Bounds from concavity in the t–J model on the chain at n = 3/4

Spin-½ electrons move on an infinite one-dimensional lattice, and the operators c are projected so that no site is doubly occupied. The bonds are j–(j+1). Each site has two bonds.

  H = Σ_bonds [−t T_ij + J(S_i·S_j − (1/4) n_i n_j)],

with T_ij = Σ_σ (c†_iσ c_jσ + h.c.), n_i = n_i↑ + n_i↓ and S_i the spin at i. Here t = 1 and J = 0.3. There are n = 3/4 electrons per site, and e is the ground-state energy per site. What do energy bounds at other values of J prove about w = ⟨∂H/∂J⟩ per site, in any ground state at J = 0.3?

Bounds on e and w are rounded outwards (lower ones down, upper ones up). Gaps come from the printed numbers.

Here w = ⟨S_i·S_j⟩ − 0.25⟨n_i n_j⟩, averaged over equivalent terms. The ground state at J = 0.3 is a trial state at any other J, so e(J) ≤ e(0.3) + (J − 0.3)w. A lower bound at a larger J therefore limits w from below, and one at a smaller J from above.

Lower bounds come from Anderson's argument. In a symmetry-averaged state equivalent terms have equal means, so one cell of H − μ Σ n_i has the same mean as any cluster operator h with the same total coefficient for each type of term. That mean is at least the lowest level of h over all particle numbers. The coefficients are optimized on the sites 0 1 2 3 4, and then on 0 1 2 3 4 5 6 7 8 9, there with T_ij and S_i·S_j allowed on further pairs, in 13 s a point. Upper bounds are from matrix-product states of bond dimension up to 56. The gap between the two is given relative to the energy that the upper bound gains over uncorrelated sites, filled at random.

At J = 0.3, with sites numbered from 1 as listed, the coefficients on five sites, at μ = 0.97, round to
  h = −0.38(T_12 + T_45)/2 − 0.62(T_23 + T_34)/2 + 0.08(S_1·S_2 + S_4·S_5)/2 + 0.22(S_2·S_3 + S_3·S_4)/2 − 0.05(n_1 n_2 + n_4 n_5)/2 − 0.025(n_2 n_3 + n_3 n_4)/2 − 0.13(n_1 + n_5)/2 − 0.51(n_2 + n_4)/2 − 0.33 n_3.
With 0, 1, 2, … electrons the lowest levels are about 0.00, −0.76, −1.17, −1.313, −1.315, −1.19. The proved minimum gives e ≥ −1.3150 + 0.97 × 0.75 = −0.5875. A separate certificate, not shown, has less rounded coefficients, and its own minimum over all particle numbers gives −0.5870.

At J = 0.6, the coefficients on five sites, at μ = 0.58, round to
  h = −0.38(T_12 + T_45)/2 − 0.62(T_23 + T_34)/2 + 0.17(S_1·S_2 + S_4·S_5)/2 + 0.43(S_2·S_3 + S_3·S_4)/2 − 0.08(n_1 n_2 + n_4 n_5)/2 − 0.07(n_2 n_3 + n_3 n_4)/2 − 0.07(n_1 + n_5)/2 − 0.31(n_2 + n_4)/2 − 0.2 n_3.
The levels are about 0.00, −0.65, −1.01, −1.137, −1.139, −1.01. The proved minimum gives e ≥ −1.1393 + 0.58 × 0.75 = −0.7043. A separate certificate with less rounded coefficients gives −0.7039.

The table's other lower bounds, including all those on 10 sites, come from separate certificates that are not shown. Unless stated otherwise, what follows uses the better lower bound in each row.
J | lower bound, 5 sites | lower bound, 10 sites | upper bound | uncorrelated sites | gap
0 | −0.4719 | −0.4560 | – | – | –
0.075 | −0.5004 | −0.4831 | – | – | –
0.15 | −0.5292 | −0.5104 | −0.5036 | −0.0211 | 1.4%
0.225 | −0.5580 | −0.5379 | – | – | –
0.3 | −0.5870 | −0.5655 | −0.5578 | −0.0422 | 1.5%
0.45 | −0.6452 | −0.6210 | – | – | –
0.6 | −0.7039 | −0.6771 | −0.6678 | −0.0844 | 1.6%
0.9 | −0.8222 | −0.7904 | – | – | –
1.2 | −0.9416 | −0.9052 | – | – | –

The chords from J = 0.3 are:
  to 0: w ≤ (−0.5578 + 0.4560)/0.3 ≤ −0.339
  to 0.075: w ≤ (−0.5578 + 0.4831)/0.225 ≤ −0.332
  to 0.15: w ≤ (−0.5578 + 0.5104)/0.15 ≤ −0.316
  to 0.225: w ≤ (−0.5578 + 0.5379)/0.075 ≤ −0.265
  to 0.45: w ≥ (−0.6210 + 0.5578)/0.15 ≥ −0.422
  to 0.6: w ≥ (−0.6771 + 0.5578)/0.3 ≥ −0.398
  to 0.9: w ≥ (−0.7904 + 0.5578)/0.6 ≥ −0.388
  to 1.2: w ≥ (−0.9052 + 0.5578)/0.9 ≥ −0.386
So −0.386 ≤ w ≤ −0.339, from J = 1.2 and 0. The trial state has −0.363 (uncertified). With five sites the range is −0.427 to −0.286. The short chord to 0.45 is not the best, and over so small a step the gap 0.0077 amounts to 0.051 in w.

At J = 0.15 the best chords go to 0.9 and 0: w ≥ (−0.7904 + 0.5036)/0.75 ≥ −0.383 and w ≤ (−0.5036 + 0.4560)/0.15 ≤ −0.317, against −0.359 in the trial state.
At J = 0.6 the best chords go to 1.2 and 0: w ≥ (−0.9052 + 0.6678)/0.6 ≥ −0.396 and w ≤ (−0.6678 + 0.4560)/0.6 ≤ −0.353, against −0.370 in the trial state.
These two ranges overlap, so they do not prove that w changes at all. Concavity also fills in the table: e(0.375) is at least the average of −0.5655 and −0.6210, so at least −0.5933, and at most −0.5578 + 0.075 × (−0.339) ≤ −0.5832.